Order of two Bloch levels at M in a simple cubic lattice with space group Pm3̄n

A particle in the infinite continuum has H = −∇² + V, with

V = −0.8 C₁
C₁ = cos 2x cos y − cos 2x cos z + cyclic

Lengths are in units of a/2π and energies of (2πħ/a)²/2m, for a cube of side a. Reciprocal vectors G = (h, j, l) have integer entries, and |G|² = h² + j² + l².

At Bloch vector k = (1/2, 1/2, 0), sector A is even under (x, y, z) → (−y + π, −x + π, z + π) and (x, y, −z), and odd under (−x, y, z). Sector B is even under (−x, y, z), (x, y, −z) and (x, −y, z). Bound their lowest levels, E_A and E_B, and Δ = E_B − E_A. “+ cyclic” adds the two images, under x → y → z → x, of all the terms before it in its sum.

Bounds are rounded outwards (lower ones down, upper ones up), and each term in a sum's upper bound is rounded up. Percentages and bounds on Δ come from the printed numbers.

Term by term V ≥ −(0.8×6) = −4.8, and subdividing the cell proves V ≥ v = −3.21.

Sector A has symmetrized waves of kinetic energy 0.5, 2.5, 3.5, …, of which nine are needed.

function | kinetic energy t | mean square
f₁ = sin(x/2) cos(y/2) | 0.5 | 1/4
f₂ = sin(3x/2) cos(y/2) − sin(x/2) cos(3y/2) | 2.5 | 1/2
f₃ = sin(3x/2) cos(y/2) cos z + sin(x/2) cos(3y/2) cos z | 3.5 | 1/4
f₄ = sin(3x/2) cos(3y/2) | 4.5 | 1/4
f₅ = sin(x/2) cos(y/2) cos 2z | 4.5 | 1/8
f₆ = sin(5x/2) cos(y/2) + sin(x/2) cos(5y/2) | 6.5 | 1/2
f₇ = sin(3x/2) cos(y/2) cos 2z − sin(x/2) cos(3y/2) cos 2z | 6.5 | 1/4
f₈ = sin(5x/2) cos(y/2) cos z − sin(x/2) cos(5y/2) cos z | 7.5 | 1/4
f₉ = sin(5x/2) cos(3y/2) − sin(3x/2) cos(5y/2) | 8.5 | 1/2

C₁f₁ = −(1/4) f₂ + (1/2) f₃ − (1/2) f₄ − f₅ + (1/4) f₆ + (1/2) f₇ − (1/2) f₈ + (1/4) f₉
Vf₁ = 0.2 f₂ − 0.4 f₃ + 0.4 f₄ + 0.8 f₅ − 0.2 f₆ − 0.4 f₇ + 0.4 f₈ − 0.2 f₉

So f₁ has energy θ = 0.5, and squared couplings (after normalization) w₂ = 0.2²×2 = 0.08, w₃ = 0.4² = 0.16, w₄ = 0.4² = 0.16, w₅ = 0.8²/2 = 0.32, w₆ = 0.2²×2 = 0.08, w₇ = 0.4² = 0.16, w₈ = 0.4² = 0.16 and w₉ = 0.2²×2 = 0.08. W = V − v is nonnegative with mean 3.21 in f₁, so Cauchy–Schwarz gives W ≥ |Wf₁⟩⟨Wf₁|/⟨f₁, Wf₁⟩ (Aronszajn). This rank-one term lifts the lowest level of −∇² + v from −2.71 to at least E, for any E between that and the next level, −0.71, at which Σ w/(t + v − E) ≤ 3.21²/(E + 2.71) − 3.21. At E = −0.77 the left side is 0.08/0.06 + 0.16/1.06 + 0.48/2.06 + 0.24/4.06 + 0.16/5.06 + 0.08/6.06 ≤ 1.334 + 0.151 + 0.234 + 0.060 + 0.032 + 0.014 = 1.825 and the right is at least 2.101, so E_A ≥ −0.77. V averages 0 in f₅, so f₁ + u f₅ has energy (0.5 + 0.8 u + 2.25 u²)/(1 + 0.5 u²), and u = −0.2 gives E_A ≤ 0.43.

Sector B starts at t = 0.5, 1.5, 2.5, …, of which 13 are needed.

function | t | mean square
g₁ = cos(x/2) cos(y/2) | 0.5 | 1/4
g₂ = cos(3x/2) cos(y/2) | 2.5 | 1/4
g₃ = cos(x/2) cos(3y/2) | 2.5 | 1/4
g₄ = cos(3x/2) cos(y/2) cos z | 3.5 | 1/8
g₅ = cos(x/2) cos(3y/2) cos z | 3.5 | 1/8
g₆ = cos(5x/2) cos(y/2) | 6.5 | 1/4
g₇ = cos(3x/2) cos(y/2) cos 2z | 6.5 | 1/8
g₈ = cos(x/2) cos(5y/2) | 6.5 | 1/4
g₉ = cos(x/2) cos(3y/2) cos 2z | 6.5 | 1/8
g₁₀ = cos(5x/2) cos(y/2) cos z | 7.5 | 1/8
g₁₁ = cos(x/2) cos(5y/2) cos z | 7.5 | 1/8
g₁₂ = cos(5x/2) cos(3y/2) | 8.5 | 1/4
g₁₃ = cos(3x/2) cos(5y/2) | 8.5 | 1/4

C₁g₁ = (1/4) g₂ − (1/4) g₃ − (1/2) g₄ + (1/2) g₅ + (1/4) g₆ + (1/2) g₇ − (1/4) g₈ − (1/2) g₉ − (1/2) g₁₀ + (1/2) g₁₁ + (1/4) g₁₂ − (1/4) g₁₃
Vg₁ = −0.2 g₂ + 0.2 g₃ + 0.4 g₄ − 0.4 g₅ − 0.2 g₆ − 0.4 g₇ + 0.2 g₈ + 0.4 g₉ + 0.4 g₁₀ − 0.4 g₁₁ − 0.2 g₁₂ + 0.2 g₁₃

Here θ = 0.5, and w₂ = 0.2² = 0.04, w₃ = 0.2² = 0.04, w₄ = 0.4²/2 = 0.08, w₅ = 0.4²/2 = 0.08, w₆ = 0.2² = 0.04, w₇ = 0.4²/2 = 0.08, w₈ = 0.2² = 0.04, w₉ = 0.4²/2 = 0.08, w₁₀ = 0.4²/2 = 0.08, w₁₁ = 0.4²/2 = 0.08, w₁₂ = 0.2² = 0.04 and w₁₃ = 0.2² = 0.04. Now W has mean 3.21, and E = −1.72 lies between −2.71 and −1.71. The sum is 0.08/1.01 + 0.16/2.01 + 0.24/5.01 + 0.16/6.01 + 0.08/7.01 ≤ 0.080 + 0.080 + 0.048 + 0.027 + 0.012 = 0.247, against 3.21²/0.99 − 3.21 ≥ 7.198, so E_B ≥ −1.72. V averages 0.2 in g₄, so g₁ + u g₄ has energy (0.5 + 0.4 u + 1.85 u²)/(1 + 0.5 u²), and u = −0.12 gives E_B ≤ 0.48.

So far −2.15 ≤ Δ ≤ 1.25, which leaves the order open. Now let P project on a sector's n functions of least kinetic energy, listed above or not. Ritz's upper bound ignores the rest. Schur's lower bound keeps the couplings to them, but lowers V to −3.21 among them. Aronszajn's lowers W = V + 3.21 ≥ 0 to WP(PWP)⁻¹PW, and also bounds the second level, which Temple's inequality needs.

sector | n | Ritz (upper) | Schur | Aronszajn | Temple | (upper − best lower)/splitting | time
A | 1 | 0.50 | −0.81 | −0.77 | no bound | 1363% | 5 ms
A | 3 | 0.41 | −0.11 | −0.02 | −0.77 | 461% | 4 ms
A | 7 | 0.229 | 0.173 | 0.176 | 0.064 | 57% | 4 ms
A | 16 | 0.1970 | 0.1941 | 0.1942 | 0.1767 | 3.0% | 5 ms
A | 37 | 0.194673 | 0.194641 | 0.194642 | 0.194275 | 0.033% | 8 ms
A | 84 | 0.19464520 | 0.19464511 | 0.19464511 | 0.19464341 | 9.7×10⁻⁵% | 19 ms
B | 1 | 0.50 | −1.72 | −1.72 | no bound | 2382% | 4 ms
B | 4 | 0.46 | −0.26 | −0.14 | no bound | 644% | 5 ms
B | 9 | 0.39 | 0.20 | 0.22 | −0.45 | 182% | 5 ms
B | 21 | 0.2933 | 0.2862 | 0.2866 | 0.2171 | 7.2% | 7 ms
B | 52 | 0.28816 | 0.28778 | 0.28779 | 0.28068 | 0.40% | 13 ms
B | 119 | 0.2878358 | 0.2878344 | 0.2878344 | 0.2877861 | 0.0015% | 42 ms

Hence 0.09318920 ≤ Δ ≤ 0.09319069, and A is lower. Among all the levels at this k (uncertified), E_A is band 1 and E_B is shared by bands 3 and 4.

First-order perturbation theory gives Δ = 0, missing the splitting. Second order gives 0.5 − 0.08/2 − 0.16/3 − 0.48/4 − 0.24/6 − 0.16/7 − 0.08/8 ≈ 0.2138 for A, which is provably too high, by about 21% of |Δ|. For B it gives 0.5 − 0.08/2 − 0.16/3 − 0.24/6 − 0.16/7 − 0.08/8 ≈ 0.3338, which is provably too high, by about 49% of |Δ|.

Against E_B ≈ 0.2878, at n = 9 the Ritz value, 0.3871, is 0.0993 too high and the Schur bound, 0.2017, is 0.0861 too low. The omitted part of the state has mean kinetic energy 7.2 and mean potential −0.4 (uncertified), where the bound assumes −3.21. Giving every omitted function the least of their kinetic energies, 6.5, makes the Schur bound 0.1618, which multiplies its error by 1.5. Using the floor −4.8 instead makes the Schur bound 0.0508, which multiplies its error by 2.8.